CN¹¹⁺ at a bond length of 0.12: a two-sided bound from Temple's inequality, with a James–Coolidge function

Electrons 1 and 2 move around two fixed nuclei on the z axis: A, of charge 7, at z = −0.06, and B, of charge 6, at z = 0.06. Electron 1's distances from them are a₁ and b₁, electron 2's are a₂ and b₂, u is the distance between the electrons, and ∇ acts on the coordinates of both. E is the ground-state energy. In atomic units, without the constant Coulomb energy between A and B,
  H = −∇²/2 + V, with V = −7/a₁ − 7/a₂ − 6/b₁ − 6/b₂ + 1/u.
The task is to bound E from both sides, without a basis set. Proved bounds are rounded outwards at each step, starting from unrounded values, and the window comes from the printed bounds.

Use the prolate spheroidal coordinates λ₁ = (a₁ + b₁)/0.12 and μ₁ = (a₁ − b₁)/0.12, let p₁ = λ₁² − μ₁², and likewise for electron 2, so that V = 1/u − 650λ₁/(3p₁) − 650λ₂/(3p₂) + 50μ₁/(3p₁) + 50μ₂/(3p₂). The ground state is unique and positive, so it is a function of λ₁, μ₁, λ₂, μ₂ and u that is symmetric in 1 and 2. With Δ = ∇²,
  |∇λ₁|² = 2500(λ₁² − 1)/(9p₁), |∇μ₁|² = 2500(1 − μ₁²)/(9p₁), |∇u|² = 2, Δλ₁ = 5000λ₁/(9p₁), Δμ₁ = −5000μ₁/(9p₁), Δu = 4/u,
  ∇λ₁·∇u = (λ₁(p₁ − λ₂² − μ₂² + 2500u²/9) + 2λ₂μ₁μ₂)/(2up₁),
  ∇μ₁·∇u = −(μ₁(−p₁ − λ₂² − μ₂² + 2500u²/9) + 2λ₁λ₂μ₂)/(2up₁),
and likewise with 1 and 2 exchanged. The other products of gradients are 0.

Let E₁ be the next level among states of this form. On these states (H − E)(H − E₁) ≥ 0, as no level lies between. For a trial state with mean ⟨H⟩ < E₁ and variance σ² = ⟨H²⟩ − ⟨H⟩², that gives
  ⟨H⟩ − σ²/(E₁ − ⟨H⟩) ≤ E ≤ ⟨H⟩ (Temple's inequality).
E₁ may be replaced by a proved lower bound that is still above ⟨H⟩, but not by a variational estimate, which is too high. So first bound E₁ from below.

Leaving out the repulsion can only lower each level, and leaves sums of two orbital energies. The two orbitals have opposite angular momenta about the axis, and a larger angular momentum costs more. The lowest such state of this form is 1σ², and every other is at least as high as 1σ2σ or 1π².

To bound the orbital energies from below, let T = (k² − ∇²)/2 for one electron, and let −U be its attraction to the nuclei. By the Birman–Schwinger principle, it has as many levels below −k²/2 as kT⁻¹U has eigenvalues above k. For one nucleus of charge Z, that operator's eigenvalues are Z/n, and its eigenfunctions are the Sturmians of shell n, which are hydrogen-like orbitals that all have the exponent k. Keep the shells n ≤ N on each nucleus, and raise its other eigenvalues to Z/(N + 1). The result is the constant 13/(N + 1) plus an operator of finite rank, whose eigenvalues come from the Sturmians' overlaps, such as (1 + kR) exp(−kR) for two 1s Sturmians a distance R apart. Solving for k, separately for each parity in x and y, gives these lower bounds:
  orbital | N = 1 | N = 2 | N = 3
  1σ | −68.33 | −66.94 | −66.59
  2σ | −25.86 | −23.29 | −23.00
  1π | −21.14 | −20.52 | −20.45
Those for N = 3 were verified in interval arithmetic. They give −89.59 for 1σ2σ and −40.90 for 1π², which proves E₁ ≥ −89.59.

Now take ψ = P exp(−S), with P a polynomial and S = α(λ₁ + λ₂) + β(μ₁ + μ₂). Then
  Hψ = (WP + ∇S·∇P − ΔP/2) exp(−S), with W = V + ΔS/2 − |∇S|²/2.
If every term of P has a factor 1 + u/2 or u², the pole 1/u cancels. The variance is the mean square of Hψ/ψ − ⟨H⟩, the deviation of the local energy. The tables of regions show where that is large, but do not steer the search. Each round screens the unused terms in a fixed list of 46, with rough integrals and exponents. It shortlists the three that look best and, at random, up to three that look poorer, optimizes these more accurately, and keeps whichever gives the least σ². From round 4 on, it also keeps the runner-up, not counting near-ties, if that cuts σ² by a further 12% or so. For each state that is kept, P is optimized again after S is rounded. These rounds are only computed, and the last state is then treated rigorously.

Start with S = 0.66(λ₁ + λ₂) + 0.07(μ₁ + μ₂) and P = 1 + u/2.
Then ⟨H⟩ ≈ −126.0 and σ² ≈ 190. Temple's correction is about 190/36 ≈ 5.3.

Round 1. Of five regions, which may overlap, these have the largest shares of the variance:
  region | probability | share of σ² | mean deviation there
  u < 0.1 | 11% | 24% | 1
  an electron within 0.05 of a nucleus | 18% | 68% | −7
  μ₁μ₂ > 0.4 | 9% | 23% | −14
With the parameters that minimize σ² for each shortlisted term:
  term | its coefficient | ⟨H⟩ | σ²
  (1 + u/2)(λ₁μ₂² + λ₂μ₁²) | 0.022 | −126.24 | 48.5
  (1 + u/2)(μ₁² + μ₂²) | 0.079 | −126.28 | 10.1
  u²(λ₁μ₁μ₂ + λ₂μ₁μ₂) | −0.085 | −126.02 | 185
  (1 + u/2)(λ₁μ₁² + λ₂μ₂²) | 0.064 | −126.14 | 45.7
Keep (1 + u/2)(μ₁² + μ₂²). Rounded, S = 0.645(λ₁ + λ₂) + 0.063(μ₁ + μ₂) and P = (1 + u/2)(1 + 0.08(μ₁² + μ₂²)).
Then ⟨H⟩ ≈ −126.28 and σ² ≈ 10. Temple's correction is about 10/37 ≈ 0.27.

Round 2. Of five regions, which may overlap, these have the largest shares of the variance:
  region | probability | share of σ² | mean deviation there
  u < 0.1 | 10% | 26% | −3
  an electron within 0.05 of a nucleus | 18% | 32% | 0.6
  μ₁μ₂ > 0.4 | 10% | 18% | −2.2
With the parameters that minimize σ² for each shortlisted term:
  term | its coefficient | ⟨H⟩ | σ²
  (1 + u/2)(λ₁²λ₂ + λ₁λ₂²) | −0.00021 | −126.29 | 9.56
  u²(λ₁ + λ₂) | −0.067 | −126.32 | 6.29
  (1 + u/2)(λ₁² + λ₂²) | −0.0036 | −126.32 | 6.43
  u² | −0.72 | −126.33 | 4.17
Keep u². Rounded, S = 0.636(λ₁ + λ₂) + 0.063(μ₁ + μ₂) and P = (1 + u/2)(1 + 0.08(μ₁² + μ₂²)) − 0.7u².
Then ⟨H⟩ ≈ −126.33 and σ² ≈ 4.2. Temple's correction is about 4.2/37 ≈ 0.11.

Round 3. Of five regions, which may overlap, these have the largest shares of the variance:
  region | probability | share of σ² | mean deviation there
  u < 0.1 | 10% | 23% | −1.4
  an electron within 0.05 of a nucleus | 18% | 43% | within ±0.05
  μ₁μ₂ > 0.4 | 11% | 22% | −0.2
With the parameters that minimize σ² for each shortlisted term:
  term | its coefficient | ⟨H⟩ | σ²
  u³(μ₁² + μ₂²) | −0.065 | −126.33 | 4.12
  (1 + u/2)(λ₁² + λ₂²) | −0.0020 | −126.34 | 3.22
  (1 + u/2)(λ₁³ + λ₂³) | −0.00013 | −126.34 | 3.83
  u³ | 0.51 | −126.33 | 3.95
Keep (1 + u/2)(λ₁² + λ₂²). Rounded, S = 0.631(λ₁ + λ₂) + 0.063(μ₁ + μ₂) and P = (1 + u/2)(1 + 0.08(μ₁² + μ₂²) − 0.002(λ₁² + λ₂²)) − 0.6u².
Then ⟨H⟩ ≈ −126.34 and σ² ≈ 3.3. Temple's correction is about 3.3/37 ≈ 0.089.

Round 4. Of five regions, which may overlap, these have the largest shares of the variance:
  region | probability | share of σ² | mean deviation there
  u < 0.1 | 10% | 23% | −1.2
  an electron within 0.05 of a nucleus | 18% | 49% | 0.3
  an electron over 0.3 from both nuclei | 7% | 22% | −0.9
With the parameters that minimize σ² for each shortlisted term:
  term | its coefficient | ⟨H⟩ | σ²
  u²(λ₁² + λ₂²) | 0.0064 | −126.35 | 2.51
  (1 + u/2)(λ₁²λ₂ + λ₁λ₂²) | no gain (meaning under about 1%)
  μ₁μ₂(1 + u/2) | no gain
Two more, within 2% of the best, are left out of the table.
Keep u²(λ₁² + λ₂²). Rounded, S = 0.626(λ₁ + λ₂) + 0.063(μ₁ + μ₂) and P = (1 + u/2)(1 + 0.08(μ₁² + μ₂²) − 0.003(λ₁² + λ₂²)) − 0.7u² + 0.006u²(λ₁² + λ₂²).
Then ⟨H⟩ ≈ −126.34 and σ² ≈ 2.5. Temple's correction is about 2.5/37 ≈ 0.068.

Round 5. Of five regions, which may overlap, these have the largest shares of the variance:
  region | probability | share of σ² | mean deviation there
  u < 0.1 | 10% | 22% | −1.1
  an electron within 0.05 of a nucleus | 18% | 48% | −0.1
  μ₁μ₂ > 0.4 | 11% | 22% | within ±0.05
With the parameters that minimize σ² for each shortlisted term:
  term | its coefficient | ⟨H⟩ | σ²
  (1 + u/2)(λ₁ + λ₂) | 0.065 | −126.35 | 1.70
  u³(λ₁μ₁ + λ₂μ₂) | no gain
  u²(μ₁² + μ₂²) | −0.099 | −126.34 | 2.02
  (1 + u/2)(λ₁λ₂μ₁ + λ₁λ₂μ₂) | no gain
  (1 + u/2)(λ₁μ₂² + λ₂μ₁²) | −0.0027 | −126.35 | 2.03
Keep (1 + u/2)(λ₁ + λ₂). Rounded, S = 0.673(λ₁ + λ₂) + 0.062(μ₁ + μ₂) and P = (1 + u/2)(1 + 0.1(μ₁² + μ₂²) − 0.005(λ₁² + λ₂²) + 0.065(λ₁ + λ₂)) − u² + 0.008u²(λ₁² + λ₂²).
Then ⟨H⟩ ≈ −126.35 and σ² ≈ 1.8. Temple's correction is about 1.8/37 ≈ 0.049.

Round 6. With the parameters that minimize σ² for each shortlisted term:
  term | its coefficient | ⟨H⟩ | σ²
  (1 + u/2)(λ₁μ₂² + λ₂μ₁²) | 0.0030 | −126.35 | 1.53
  (1 + u/2)(λ₁²λ₂ + λ₁λ₂²) | −0.00020 | −126.35 | 1.52
  u²(λ₁μ₂² + λ₂μ₁²) | 0.0063 | −126.35 | 1.68
  (1 + u/2)(λ₁³ + λ₂³) | 0.00070 | −126.35 | 1.26
  u²(λ₁μ₁² + λ₂μ₂²) | no gain
  u²(λ₁μ₁μ₂ + λ₂μ₁μ₂) | −0.015 | −126.35 | 1.64
Keep (1 + u/2)(λ₁³ + λ₂³). Rounded, S = 0.666(λ₁ + λ₂) + 0.062(μ₁ + μ₂) and P = (1 + u/2)(1 + 0.097(μ₁² + μ₂²) − 0.0106(λ₁² + λ₂²) + 0.066(λ₁ + λ₂) + 0.0007(λ₁³ + λ₂³)) − 0.8u² + 0.003u²(λ₁² + λ₂²).
Then ⟨H⟩ ≈ −126.35 and σ² ≈ 1.3. Temple's correction is about 1.3/37 ≈ 0.035.

Round 7. Of five regions, which may overlap, these have the largest shares of the variance:
  region | probability | share of σ² | mean deviation there
  u < 0.1 | 11% | 26% | −0.9
  an electron within 0.05 of a nucleus | 18% | 44% | −0.2
  μ₁μ₂ > 0.4 | 11% | 25% | −0.3
With the parameters that minimize σ² for each shortlisted term:
  term | its coefficient | ⟨H⟩ | σ²
  (1 + u/2)(λ₁μ₁ + λ₂μ₂) | no gain
  u³ | 1.7 | −126.349 | 0.901
  u⁴ | 1.5 | −126.348 | 1.12
  u³(λ₁ + λ₂) | 0.14 | −126.348 | 1.12
  μ₁μ₂(1 + u/2) | no gain
Keep u³. Rounded, S = 0.668(λ₁ + λ₂) + 0.062(μ₁ + μ₂) and P = (1 + u/2)(1 + 0.098(μ₁² + μ₂²) − 0.012(λ₁² + λ₂²) + 0.073(λ₁ + λ₂) + 0.001(λ₁³ + λ₂³)) − 1.2u² − 0.01u²(λ₁² + λ₂²) + 1.7u³.
Then ⟨H⟩ ≈ −126.349 and σ² ≈ 0.93. Temple's correction is about 0.93/37 ≈ 0.025.

Round 8. With the parameters that minimize σ² for each shortlisted term:
  term | its coefficient | ⟨H⟩ | σ²
  u²(λ₁²μ₂ + λ₂²μ₁) | no gain
  (1 + u/2)(μ₁³ + μ₂³) | 0.0020 | −126.349 | 0.832
  (1 + u/2)(λ₁²λ₂ + λ₁λ₂²) | −0.000084 | −126.349 | 0.873
One more, within 2% of the best, is left out of the table.
Keep (1 + u/2)(μ₁³ + μ₂³). Rounded, S = 0.667(λ₁ + λ₂) + 0.064(μ₁ + μ₂) and P = (1 + u/2)(1 + 0.098(μ₁² + μ₂²) − 0.012(λ₁² + λ₂²) + 0.07(λ₁ + λ₂) + 0.001(λ₁³ + λ₂³) + 0.002(μ₁³ + μ₂³)) − 1.2u² − 0.01u²(λ₁² + λ₂²) + 1.7u³.
Then ⟨H⟩ ≈ −126.349 and σ² ≈ 0.85. Temple's correction is about 0.85/37 ≈ 0.023.

Round 9. Of five regions, which may overlap, these have the largest shares of the variance:
  region | probability | share of σ² | mean deviation there
  u < 0.1 | 11% | 25% | within ±0.05
  an electron within 0.05 of a nucleus | 18% | 52% | within ±0.05
  μ₁μ₂ > 0.4 | 11% | 27% | within ±0.05
With the parameters that minimize σ² for each shortlisted term:
  term | its coefficient | ⟨H⟩ | σ²
  λ₁λ₂(1 + u/2) | −0.00090 | −126.350 | 0.804
  u²(λ₁²μ₁ + λ₂²μ₂) | no gain
  u²(μ₁ + μ₂) | no gain
  u²(λ₁²μ₂ + λ₂²μ₁) | no gain
  (1 + u/2)(λ₁²λ₂ + λ₁λ₂²) | −0.000083 | −126.350 | 0.803
  (1 + u/2)(λ₁μ₂² + λ₂μ₁²) | 0.0018 | −126.350 | 0.774
Keep (1 + u/2)(λ₁μ₂² + λ₂μ₁²). Rounded, S = 0.679(λ₁ + λ₂) + 0.064(μ₁ + μ₂) and P = (1 + u/2)(1 + 0.099(μ₁² + μ₂²) − 0.012(λ₁² + λ₂²) + 0.09(λ₁ + λ₂) + 0.001(λ₁³ + λ₂³) + 0.002(μ₁³ + μ₂³) + 0.0018(λ₁μ₂² + λ₂μ₁²)) − 1.3u² − 0.01u²(λ₁² + λ₂²) + 1.8u³.
Then ⟨H⟩ ≈ −126.349 and σ² ≈ 0.80. Temple's correction is about 0.80/37 ≈ 0.022.

Round 10. With the parameters that minimize σ² for each shortlisted term:
  term | its coefficient | ⟨H⟩ | σ²
  λ₁λ₂u² | 0.0096 | −126.350 | 0.736
  (1 + u/2)(λ₁μ₁² + λ₂μ₂²) | 0.0033 | −126.350 | 0.723
  (1 + u/2)(λ₁μ₁ + λ₂μ₂) | no gain
  u²(λ₁ + λ₂) | 0.096 | −126.350 | 0.694
  (1 + u/2)(μ₁²μ₂ + μ₁μ₂²) | no gain
Keep u²(λ₁ + λ₂). Rounded, S = 0.689(λ₁ + λ₂) + 0.064(μ₁ + μ₂) and P = (1 + u/2)(1 + 0.1(μ₁² + μ₂²) − 0.014(λ₁² + λ₂²) + 0.108(λ₁ + λ₂) + 0.0013(λ₁³ + λ₂³) + 0.002(μ₁³ + μ₂³) + 0.003(λ₁μ₂² + λ₂μ₁²)) − 1.6u² − 0.021u²(λ₁² + λ₂²) + 1.6u³ + 0.096u²(λ₁ + λ₂).
Then σ² ≈ 0.72.
One more round still finds a gain, but only 10 rounds were planned, so stop here.

For the last state kept, Neumann's expansion of 1/u reduces the integrals to one dimension, where they were enclosed in interval arithmetic. One term of (Hψ)² has a factor 1/u², which that expansion can't treat. It is the square of a vector's component along the line between the electrons, and where they are close it was bounded by the whole vector's square, which adds a little to the variance. The result is ⟨H⟩ ≈ −126.34944 and σ² ≤ 0.723. Temple's correction is at most 0.723/36.7 ≤ 0.0198, which proves −126.3693 ≤ E ≤ −126.3494, a window of 0.020.